Critical couplings of the tail 1/r⁸ − 1/r¹⁰ outside a hard core, from Birman–Schwinger traces

In the continuum in three dimensions, H = −∇² − g v(r) (ħ = 1, mass ½), with v(r) = 1/r⁸ − 1/r¹⁰ outside a hard core at r = 1, where the wavefunction vanishes. Bound states with ℓ = 3 appear at couplings g₁ < g₂ < …. Bound the first two from the sums Tₙ = Σⱼ gⱼ⁻ⁿ, then repeat for ℓ = 4 and for ℓ = 5.

Bounds are rounded outwards (lower ones down, upper ones up). Percentages come from the printed numbers.

At zero energy the decaying radial function is f/r⁴, with f″ − 6f′/r = −g v f and f(∞) = 1. It fits the core when the Jost function D(g) = f(1) vanishes. In f = Σ(−g)ⁿfₙ, with f₀ = 1, the step from v fₙ to fₙ₊₁ turns r^(−p) into r^(2−p)/((p − 2)(p + 5)). With D = Σ(−g)ⁿdₙ:

v f₀ = 1/r⁸ − 1/r¹⁰
f₁ = 1/(78r⁶) − 1/(120r⁸)
d₁ = 1/78 − 1/120 = 7/1560 ≈ 0.004487179
v f₁ = 1/(78r¹⁴) − 11/(520r¹⁶) + 1/(120r¹⁸)
f₂ = 1/(17784r¹²) − 11/(152880r¹⁴) + 1/(44160r¹⁶)
d₂ = 1/17784 − 11/152880 + 1/44160 = 11101/1603405440 ≈ 6.923389×10⁻⁶
d₃ ≈ 5.415956×10⁻⁹, d₄ ≈ 2.561300×10⁻¹², d₅ ≈ 8.112460×10⁻¹⁶, d₆ ≈ 1.840917×10⁻¹⁹

Decimals are shown rounded, and later steps use unrounded values. D is the determinant Π(1 − g/gⱼ) of a positive kernel, so T₁ = d₁, T₂ = d₁T₁ − 2d₂, and so on by Newton's identities:

T₂ = 49/2433600 − 11101/801702720 = 4551/723759400 ≈ 6.288001×10⁻⁶
T₃ = 1517/53764984000 − 11101/357330355200 + 1892773/116493622502400 ≈ 1.339677×10⁻⁸
T₄ ≈ 6.011370×10⁻¹¹ − 4.353428×10⁻¹¹ + 2.430237×10⁻¹¹ − 1.024520×10⁻¹¹ ≈ 3.063659×10⁻¹¹
T₅ ≈ 7.133959×10⁻¹⁴, T₆ ≈ 1.669910×10⁻¹⁶

Positivity means Tₙ^(−1/n) < g₁ < Tₙ₋₁/Tₙ. By Bonferroni's inequalities, the first zero of D cut off at order n is a lower bound for odd n and an upper one for even n. A validated node count gives 426.2146 < g₁ < 426.2147, and brackets give each printed bound's relative error, from the middle of that interval.

n | Tₙ^(−1/n) | Tₙ₋₁/Tₙ | zero at order n
1 | 222 (48%) | none | 222 (48%)
2 | 398 (6.6%) | 714 (68%) | none
3 | 421.0 (1.2%) | 470 (10%) | 378 (11%)
4 | 425.0 (0.28%) | 438 (2.8%) | 441 (3.5%)
5 | 425.92 (0.069%) | 429.5 (0.77%) | 425.0 (0.28%)
6 | 426.138 (0.018%) | 427.21 (0.23%) | 426.303 (0.021%)

Four traces also define a 2×2 Ritz problem, (T₁ − gT₂)(T₃ − gT₄) = (T₂ − gT₃)², or g² − 4042.137g + 1562301 = 0. Its roots G₁ ≈ 432.857 and G₂ ≈ 3609.3 give g₁ ≤ 432.9, 1.8 times closer than T₃/T₄, and g₂ ≤ 3610. Taking G₂⁻⁴ ≈ 5.89×10⁻¹⁵ out of T₄ raises that trace's bound from 425.049 to g₁ ≥ 425.070, which removes 1.8% of its error. Taking G₁⁻² ≈ 5.3372×10⁻⁶ out of T₂ gives g₂ ≥ 1025, which is 23% below the node count's g₂ ≈ 1336.4.

For ℓ = 4, the divisor is (p − 2)(p + 7):
v f₀ = 1/r⁸ − 1/r¹⁰
f₁ = 1/(90r⁶) − 1/(136r⁸)
d₁ = 1/90 − 1/136 = 23/6120 ≈ 0.003758170
v f₁ = 1/(90r¹⁴) − 113/(6120r¹⁶) + 1/(136r¹⁸)
f₂ = 1/(22680r¹²) − 113/(1970640r¹⁴) + 1/(54400r¹⁶)
d₂ = 1/22680 − 113/1970640 + 1/54400 = 3641/709430400 ≈ 5.132286×10⁻⁶
d₃ ≈ 3.660768×10⁻⁹, d₄ ≈ 1.607891×10⁻¹²
T₂ = 529/37454400 − 3641/354715200 = 2909/753769800 ≈ 3.859268×10⁻⁶
T₃ = 2909/200568312000 − 3641/188770176000 + 7132349/649440154598400 ≈ 6.198086×10⁻⁹
T₄ ≈ 2.3293460×10⁻¹¹ − 1.9806871×10⁻¹¹ + 1.3757788×10⁻¹¹ − 6.431563×10⁻¹² ≈ 1.081281×10⁻¹¹
Then g² − 5045.243g + 2535102 = 0, so 551.4 ≤ g₁ ≤ 566 and, from T₂, 1164 ≤ g₂ ≤ 4480.

For ℓ = 5, the divisor is (p − 2)(p + 9):
v f₀ = 1/r⁸ − 1/r¹⁰
f₁ = 1/(102r⁶) − 1/(152r⁸)
d₁ = 1/102 − 1/152 = 25/7752 ≈ 0.003224974
v f₁ = 1/(102r¹⁴) − 127/(7752r¹⁶) + 1/(152r¹⁸)
f₂ = 1/(28152r¹²) − 127/(2713200r¹⁴) + 1/(65664r¹⁶)
d₂ = 1/28152 − 127/2713200 + 1/65664 = 17713/4493059200 ≈ 3.942303×10⁻⁶
d₃ ≈ 2.579934×10⁻⁹, d₄ ≈ 1.056421×10⁻¹²
T₂ = 625/60093504 − 17713/2246529600 ≈ 2.515853×10⁻⁶
T₃ ≈ 8.113561×10⁻⁹ − 1.2713825×10⁻⁸ + 7.739802×10⁻⁹ ≈ 3.139538×10⁻⁹
T₄ ≈ 1.012493×10⁻¹¹ − 9.918254×10⁻¹² + 8.320221×10⁻¹² − 4.225686×10⁻¹² ≈ 4.301211×10⁻¹²
Then g² − 6192.423g + 3935054 = 0, so 694.4 ≤ g₁ ≤ 719 and, from T₂, 1311 ≤ g₂ ≤ 5474.

In these two cases node counts give g₁ ≈ 553.83 and 698.71, and g₂ ≈ 1556.5 and 1794.2, so g₂/g₁ goes from 3.14 to 2.81 and 2.57. Bargmann's 1/T₁ now falls short of g₁ by 52% and 56%, and T₂^(−1/2) by 8.1% and 9.8%. Since 719 < 1025, the first ℓ = 5 level binds before the second ℓ = 3 level.